Choosing moments to bound the energy of an 11-site piece of the triangular lattice in the attractive Hubbard model

The sites, with one orbital each, lie on a triangular grid:

   1   2   3
 4   5   6   7
           8   9  10
                11

The 18 nearest-neighbour bonds are 1–2–3, 4–5–…–11, 1–4, 1–5, 2–5, 2–6, 3–6, 3–7, 6–8, 7–9 and 9–11. The Hamiltonian is H = −Σ tᵢⱼhᵢⱼ + U Σ nᵢ↑nᵢ↓, where hᵢⱼ = Σσ (c†ᵢσ cⱼσ + h.c.) hops along a bond. The hopping tᵢⱼ is 0.3 on 9–10 and 9–11, and 1 on the other bonds, with U = −4.

E₀ is the lowest energy of this finite lattice model with 10 electrons. Which of nine families of constraints raise a lower bound on it most cheaply?

Bounds are rounded outwards (lower ones down, upper ones up). Unless stated otherwise, gaps and percentages come from the printed numbers.

The one-electron levels are −3.615, −2.337, −1.194, −0.801, 0.264, 0.408, 1, 1.023, 1.319, 1.928 and 2.006, so 10 free electrons close a shell below a gap of 0.144, at a total of −15.37. With the interaction, the best determinant found gives E₀ ≤ −26.350, and a Lanczos vector of spin 0 over 213,444 determinants gives E₀ ≤ −28.002. Their difference, 1.652, serves as the correlation energy.

A ground state makes the matrix ⟨A†B⟩ positive semidefinite for A, B in any list of operators, and has ⟨A†(Σnᵢ − 10)⟩ = 0, so the least ⟨H⟩ under these conditions is a lower bound. The first list has 1, cᵢσ, nᵢ, nᵢ↑nᵢ↓, cᵢ↑cᵢ↓, the spins Sᵢ and their adjoints. Averaging over spin rotations and the symmetry (10↔11) leaves 341 unknown moments, and the bound is −35.367, which up to rounding is the free value plus U for five pairs. No state has the optimal moments found. They make site 10 empty, single and double with probabilities p₀ = 0.516, p₁ = 0.000 and p₂ = 0.484, for which Cauchy–Schwarz limits √(⟨h₉,₁₀⟩² + ⟨h₁₀,₁₁⟩²) to √(8p₁)(√p₀ + √p₂) = 0.00, yet they have √(0.386² + 1.935²) = 1.97.

At site 1 the equations of motion are
  [c₁↑, H] = −c₂↑ − c₄↑ − c₅↑ − 4n₁↓c₁↑,
  [n₁↓c₁↑, H] = −4n₁↓c₁↑ − (n₁↓c₂↑ − S⁻₁c₂↓ + c†₂↓c₁↑c₁↓) − (n₁↓c₄↑ − S⁻₁c₄↓ + c†₄↓c₁↑c₁↓) − (n₁↓c₅↑ − S⁻₁c₅↓ + c†₅↓c₁↑c₁↓).
They suggest some of these nine candidates, each taken together with adjoints, spin-rotated images and i ↔ j:
- Hubbard operators: nᵢ↓cᵢ↑ on the 11 sites
- bond hops: c†ᵢσ cⱼσ′ on the 18 bonds
- spin-dressed electrons: Sᶻᵢcⱼ↑ + S⁻ᵢcⱼ↓ on the 18 bonds
- pair-dressed holes: c†ⱼ↓cᵢ↑cᵢ↓ on the 18 bonds
- electron triples: cᵢ↑cᵢ↓cⱼ↑ on the 18 bonds
- exchange operators: Sᵢ·Sⱼ on the 18 bonds
- distant pair dressings: c†ₖ↓cᵢ↑cᵢ↓ on the 16 pairs i, k two bonds apart
- distant hops: c†ᵢσ cₖσ′ on the 16 pairs i, k two bonds apart
- two-site density matrices: ρ ⪰ 0 on the 18 bonds

Each round tries every candidate left. The table gives the share of the remaining gap that it closes, and in brackets the moments that it adds. Of those that close at least 2% and a third of the round's largest share, the best per added moment is kept. A row ends when its family is kept, and too large means over 3500 moments. We stop after five rounds. Figures for sets whose bounds aren't printed use unrounded values.

candidate | round 1 | round 2 | round 3 | round 4 | round 5
Hubbard operators | 84% (137) | 73% (87)
bond hops | 80% (864) | 67% (831) | 16% (831) | 12% (725) | too large
spin-dressed electrons | 58% (792) | 26% (742) | 21% (964)
pair-dressed holes | 0% (733) | 20% (700) | 17% (967) | 28% (1632)
electron triples | 0% (657) | 6% (623) | 1% (623) | 4% (580) | 26% (322)
exchange operators | 0% (390) | 1% (390) | 0.2% (390) | <0.1% (367) | <0.1% (367)
distant pair dressings | 0% (574) | 5% (574) | 11% (774) | 12% (1423) | too large
distant hops | 5% (701) | 12% (701) | <0.1% (673) | 0.1% (578) | too large
two-site density matrices | 43% (50)

round | added | moments | largest block | seconds for the kept set | E₀ ≥ | gap/correlation energy
1 | two-site density matrices | 391 | 20 | 0.3 | −32.178 | 253%
2 | Hubbard operators | 478 | 20 | 0.3 | −29.112 | 67%
3 | spin-dressed electrons | 1442 | 53 | 1.7 | −28.881 | 53%
4 | pair-dressed holes | 3074 | 86 | 9.1 | −28.635 | 38%
5 | electron triples | 3396 | 86 | 14 | −28.470 | 28%

The pair-dressed holes work together with the two-site density matrices: they raise the bound by under 0.001 in round 1, but by 0.828 in round 2. Once the Hubbard operators are in, the gain from bond hops falls from 2.802 to 0.183. Leaving one family out of the final set multiplies its gap by 1.00 (two-site density matrices), 5.0 (Hubbard operators), 1.29 (spin-dressed electrons), 1.80 (pair-dressed holes) and 1.35 (electron triples).

Here are some uncertified moments of the optima found, beside the symmetry-averaged trial state's. Some spin correlations are left out.

moment | round 1 | round 2 | round 5 | trial state
⟨n₁⟩ | 0.873 | 0.783 | 0.760 | 0.700
⟨n₂⟩ | 0.813 | 0.897 | 0.873 | 0.884
⟨n₃⟩ | 1.019 | 1.046 | 1.103 | 1.225
⟨n₄⟩ | 0.870 | 1.084 | 1.134 | 1.279
⟨n₅⟩ | 0.857 | 0.761 | 0.735 | 0.717
⟨n₁↑n₁↓⟩ | 0.377 | 0.290 | 0.275 | 0.240
⟨n₂↑n₂↓⟩ | 0.362 | 0.348 | 0.321 | 0.317
⟨n₃↑n₃↓⟩ | 0.465 | 0.434 | 0.457 | 0.513
⟨n₄↑n₄↓⟩ | 0.378 | 0.471 | 0.489 | 0.558
⟨n₅↑n₅↓⟩ | 0.371 | 0.268 | 0.245 | 0.232
⟨h₁₂⟩ | 0.979 | 0.725 | 0.739 | 0.668
⟨h₁₄⟩ | 1.046 | 0.944 | 0.883 | 0.885
⟨h₁₅⟩ | 0.695 | 0.851 | 0.818 | 0.845
⟨h₂₃⟩ | 1.011 | 0.775 | 0.739 | 0.615
⟨h₂₅⟩ | 0.788 | 0.716 | 0.749 | 0.809
⟨S₁·S₂⟩ | – | – | −0.039 | −0.037
⟨S₁·S₄⟩ | – | – | −0.054 | −0.057
⟨S₁·S₅⟩ | – | – | −0.049 | −0.053
⟨S₂·S₃⟩ | – | – | −0.037 | −0.033

The mean occupations per one-electron orbital, each rounded on its own, are:

level | round 1 | round 2 | round 5 | trial state
−3.615 | 1.998 | 1.960 | 1.926 | 1.911
−2.337 | 1.986 | 1.907 | 1.865 | 1.851
−1.194 | 1.912 | 1.778 | 1.735 | 1.730
−0.801 | 1.888 | 1.676 | 1.683 | 1.704
0.264 | 1.343 | 0.908 | 0.992 | 0.966
0.408 | 0.522 | 0.787 | 0.834 | 0.804
1.000 | 0.295 | 0.296 | 0.296 | 0.289
1.023 | 0.007 | 0.293 | 0.263 | 0.239
1.319 | 0.020 | 0.207 | 0.209 | 0.231
1.928 | 0.013 | 0.109 | 0.114 | 0.169
2.006 | 0.015 | 0.079 | 0.083 | 0.109

With the multipliers checked in interval arithmetic, the families kept give −28.470 ≤ E₀ ≤ −28.002. For other values of U, here is the bracket with the first list and Hubbard operators, and the share of it that one more family closes.

U | −8 | −2 | 1 | 2 | 4 | 8 | 16
E₀ ≤ | −44.828 | −20.931 | −13.243 | −11.506 | −9.051 | −6.702 | −5.034
E₀ ≥ | −46.180 | −21.610 | −13.638 | −12.371 | −10.570 | −8.515 | −6.695
bond hops | 3% | 12% | 15% | 15% | 16% | 14% | 9%
spin-dressed electrons | 14% | 32% | 60% | 56% | 54% | 56% | 56%
pair-dressed holes | 15% | 18% | 10% | 8% | 5% | 3% | 2%
electron triples | 0% | 0% | 0% | 0% | 0% | 0% | 0%
exchange operators | 0% | 0% | 0% | 0% | 0% | 0% | 0%
distant pair dressings | 7% | 12% | 10% | 6% | 5% | 5% | 4%
distant hops | 0% | 0% | 0% | 0% | 0% | 0% | 0%
two-site density matrices | 3% | 3% | 1% | 2% | 4% | 8% | 15%